Anderson's cluster bound for the quantum Blume–Capel model on the infinite chain

Each site is bonded to its two nearest neighbours. For spins 1, H = Σ J SᵢᶻSⱼᶻ + Σ D (Sᵢᶻ)² − Σ h Sᵢˣ. Enclose the ground-state energy per site, e₀, for
  J = −1; D = 1; h = 3

Bounds are rounded outwards (lower ones down, upper ones up). Percentages come from the rounded numbers as printed.

The lattice contains an open chain of three sites, with bonds 1–2, 2–3. Let K be the same model on this cluster, with J = −3; D = 4 on site 2 and 1 elsewhere; h = 12 on site 2 and 3 elsewhere. Its couplings total ΣJ = −6, ΣD = 6, Σh = 18, which is what H has for 6 sites, counting half of each bond at a site. The lattice's symmetries reach every site and every bond, so all copies of K add up to a multiple of H. Hence e₀ is at least K's lowest level divided by that number of sites.

To avoid roots, write each coefficient as ψ times √2 for every site with Sᶻ = 0. No off-diagonal element is positive, so by Perron–Frobenius some ground state is nonnegative and has every symmetry. Up to the site permutation (1 3), and flipping all spins, the amplitudes (with their weights) are ψ₁ on ↑↑↑ (2), ψ₂ on ↑↑0 (8), ψ₃ on ↑↑↓ (4), ψ₄ on ↑0↑ (4), ψ₅ on ↑00 (16), ψ₆ on ↑0↓ (4), ψ₇ on ↑↓↑ (2), ψ₈ on ↑↓0 (8), ψ₉ on 0↑0 (8), ψ₁₀ on 000 (8). The weight w counts the configurations that share an amplitude, times 2 for each site with Sᶻ = 0. K is symmetric for the squared norm Σ wψ², and ⟨K⟩ = Σ wψ(Kψ)/Σ wψ². On the amplitudes, K acts as
  (Kψ)₁ = −6ψ₂ − 12ψ₄
  (Kψ)₂ = −(3/2)ψ₁ + 2ψ₂ − (3/2)ψ₃ − 12ψ₅ − 3ψ₉
  (Kψ)₃ = −3ψ₂ + 6ψ₃ − 12ψ₆ − 3ψ₈
  (Kψ)₄ = −6ψ₁ + 2ψ₄ − 6ψ₅ − 6ψ₇
  (Kψ)₅ = −6ψ₂ − (3/2)ψ₄ + ψ₅ − (3/2)ψ₆ − 6ψ₈ − 3ψ₁₀
  (Kψ)₆ = −12ψ₃ − 6ψ₅ + 2ψ₆
  (Kψ)₇ = −12ψ₄ + 12ψ₇ − 6ψ₈
  (Kψ)₈ = −(3/2)ψ₃ − 12ψ₅ − (3/2)ψ₇ + 8ψ₈ − 3ψ₉
  (Kψ)₉ = −3ψ₂ − 3ψ₈ + 4ψ₉ − 12ψ₁₀
  (Kψ)₁₀ = −6ψ₅ − 12ψ₉
For any positive ψ, the lowest level is a weighted average of the entry-by-entry ratios Kψ/ψ, as the overlap of ψ with that nonnegative ground state shows. So the least ratio is a lower bound (Barta). ψ = (92, 83, 58, 76, 82, 68, 47, 59, 80, 94) gives Kψ = (−1410, −1283, −894, −1174, −1268, −1052, −702, −1819/2, −1234, −1452), so e₀ ≥ (−263/17)/6 = −263/102 ≥ −2.5785.

For an upper bound, give every site the unnormalized amplitudes (4, 4√2, 3) on ↑, 0, ↓, with ⟨Sᶻ⟩ = 7/57, ⟨(Sᶻ)²⟩ = 25/57 and ⟨Sˣ⟩ = 56/57. With 1 bond per site, e₀ ≤ −(7/57)·(7/57) + 25/57 − 3·(56/57) = −8200/3249 ≤ −2.5238.

Hence −2.5785 ≤ e₀ ≤ −2.5238, a gap of 1.7% of the trial energy's depth below the spectrum's mean (at 2/3).